Ising model on the square bilayer, with J₁, J₁′, J₂, Y and h

The infinite square bilayer consists of the integer points (x, y, z) with z = 0 or 1, with metric R² = x² + y² + z². Each site has a spin σ = ±1, and H = Σ J σᵢσⱼ + Σ Y σᵢσⱼσₖσₗ − Σ h σᵢ, counting each pair once, with couplings labelled by symmetry class. Y acts on every image of the square (0,0,0), (1,0,0), (0,0,1), (1,0,1) (1 per site).

class | R² | example | pairs per site
1 | 1 | (0,0,0) to (1,0,0), Δz = 0 | 2
1′ | 1 | (0,0,0) to (0,0,1), Δz = ±1 | 1/2
2 | 2 | (0,0,0) to (1,0,1), Δz = ±1 | 2

Bound the ground-state energy per site, E₀, for (J₁, J₁′, J₂, Y, h) = (4, 2, 2, 1, 21), (4, −2, −2, 1, 1) and (3, 2, 1, 1, 2).

With spatial averages M = ⟨σ⟩, C = ⟨σᵢσⱼ⟩ and U = ⟨σᵢσⱼσₖσₗ⟩, the energy per site is E = 2J₁C₁ + (1/2)J₁′C₁′ + 2J₂C₂ + YU − hM. An inequality that holds in every state of a small cluster can be averaged over all the cluster's symmetry images. That makes it a linear constraint on these moments in any configuration, periodic or not. Below, a, b, c, … are the values on a cluster's sites, in order, and brackets give the classes of their pairs. Each step adds a constraint that the last optimum violates, and minimizes E again. The steps were picked from a wider search, with the final certificate known.

For (4, 2, 2, 1, 21), E = −21M + 8C₁ + C₁′ + 4C₂ + U. Term by term, E ≥ −35 at the moments (M, C₁, C₁′, C₂, U) = (1, −1, −1, −1, −1).
On the pair a (0,0,0), b (1,0,0) [in class 1], L₁ = ⟨(1−a)(1−b)⟩ = 1 − 2M + C₁ ≥ 0. It was −2 at the last optimum; now linear programming gives E ≥ −19 at (1, 1, −1, −1, −1).
On (0,0,0), (1,0,1) [in class 2], L₂ = ⟨(1−a)(1−b)⟩ = 1 − 2M + C₂ ≥ 0. It was −2; now E ≥ −14 at (0, −1, −1, −1, −1).
On the right triangle a (0,0,0), b (1,0,0), c (0,0,1) [ab in class 1; ac in 1′; bc in 2], ⟨(a+b+c)²⟩ = 3 + 2C₁ + 2C₁′ + 2C₂ ≥ 1, as the sum is odd, so L₃ = 1 + C₁ + C₁′ + C₂ ≥ 0. It was −2; now E ≥ −25/2 at (1/2, 0, −1, 0, −1).
On (0,0,0), (0,0,1) [in class 1′], L₄ = ⟨(1−a)(1−b)⟩ = 1 − 2M + C₁′ ≥ 0. It was −1; now E ≥ −37/3 at (1/3, −1/3, −1/3, −1/3, −1).
On the square a (0,0,0), b (1,0,0), c (0,0,1), d (1,0,1) [ab, cd in 1; ac, bd in 1′; ad, bc in 2], ⟨(a+b+c+d−1)²⟩ = 5 − 8M + 4C₁ + 4C₁′ + 4C₂ ≥ 1, so L₅ = 1 − 2M + C₁ + C₁′ + C₂ ≥ 0. It was −2/3; now E ≥ −12 at (0, −1, 1, −1, −1).
On the square a (0,0,0), b (1,0,0), c (0,0,1), d (1,0,1) [ab, cd in 1; ac, bd in 1′; ad, bc in 2; abcd in U], ⟨(1−a)(1−b)(1+c)(1+d) + (1+a)(1+b)(1−c)(1−d)⟩ = 2 + 4C₁ − 4C₁′ − 4C₂ + 2U, so L₆ = 1 + 2C₁ − 2C₁′ − 2C₂ + U ≥ 0. It was −2; now E ≥ −23/2 at (1/2, 0, 0, 0, −1).
The certificate is E + 23/2 = 6L₁ + 3L₂ + (3/2)L₅ + (1/4)L₆ + (3/4)(1 + U), in which no term is negative. From above, a search of periodic cells suggests σ = −1 only at (0,0,1), with periods (1,1,0), (1,−1,0) (4-site cell). Per cell 4 of 8, 1 of 2 and 4 of 8 pairs are antiparallel, which matches the optimum, so E₀ = −23/2.
Relative to the ordering energy (a uniformly random configuration’s energy minus this one’s), 23/2, the gap went 204%, 65%, 22%, 8.7%, 7.2%, 4.3%, 0, and dropping one constraint reopens it to 22% (L₁), 48% (L₂), 7.2% (L₅) or 4.3% (L₆). For general couplings the multipliers are (J₁′ + 2h − 4J₁ − 8J₂)/2 on L₁, (4J₂ − J₁′)/2 on L₂, (4J₁ + 4J₂ − h)/2 on L₅, (4J₁ − J₁′ + 4J₂ − h)/4 on L₆ and (J₁′ + 4Y + h − 4J₁ − 4J₂)/4 on (1 + U). Varying h alone, the proof holds for 18 ≤ h ≤ 22. Below 18 the structure is beaten by σ = −1 only where x + y ≡ 0 mod 2 (4-site cell), with moments (0, −1, 1, −1, 1).

For (4, −2, −2, 1, 1), E = −M + 8C₁ − C₁′ − 4C₂ + U. With L₁ to L₆, E ≥ −10 at (0, −1, −1, 1, 1).
The certificate is E + 10 = (1/2)L₄ + L₆ + 6(1 + C₁) + (1/2)(1 + C₁′) + 2(1 − C₂). Take σ = −1 only where x + y + z ≡ 0 mod 2 (4-site cell). Per cell 8 of 8, 2 of 2 and 0 of 8 pairs are antiparallel, which matches the optimum, so E₀ = −10.
Relative to the ordering energy, 10, dropping one constraint reopens the gap to 40% (L₆). Dropping just L₄ costs nothing. The simpler choice of σ = +1 everywhere has moments (1, 1, 1, 1, 1), so the certificate's nonzero terms are 1 + C₁ = 2 and 1 + C₁′ = 2, and it lies 6·2 + (1/2)·2 = 13 above the lower bound.

For (3, 2, 1, 1, 2), E = −2M + 6C₁ + C₁′ + 2C₂ + U. With L₁ to L₆, E ≥ −6 at (0, −1, 1, −1, 1).
The certificate is E + 6 = 2L₃ + L₅ + L₆ + (1 + C₁) + (1 + C₂). Take σ = −1 only where x + y ≡ 0 mod 2 (4-site cell). Per cell 8 of 8, 0 of 2 and 8 of 8 pairs are antiparallel, which matches the optimum, so E₀ = −6.
Relative to the ordering energy, 6, dropping one constraint reopens the gap to 33% (L₃) or 33% (L₆). Dropping just L₅ costs nothing. As C₁′ = 1 + L₃ − (1 + C₁) − (1 + C₂), and C₁′ ≤ 1 always, any configuration within ε of E₀ has 1 − ε ≤ C₁′ ≤ 1.

The searches whose results were kept took 0.3 s.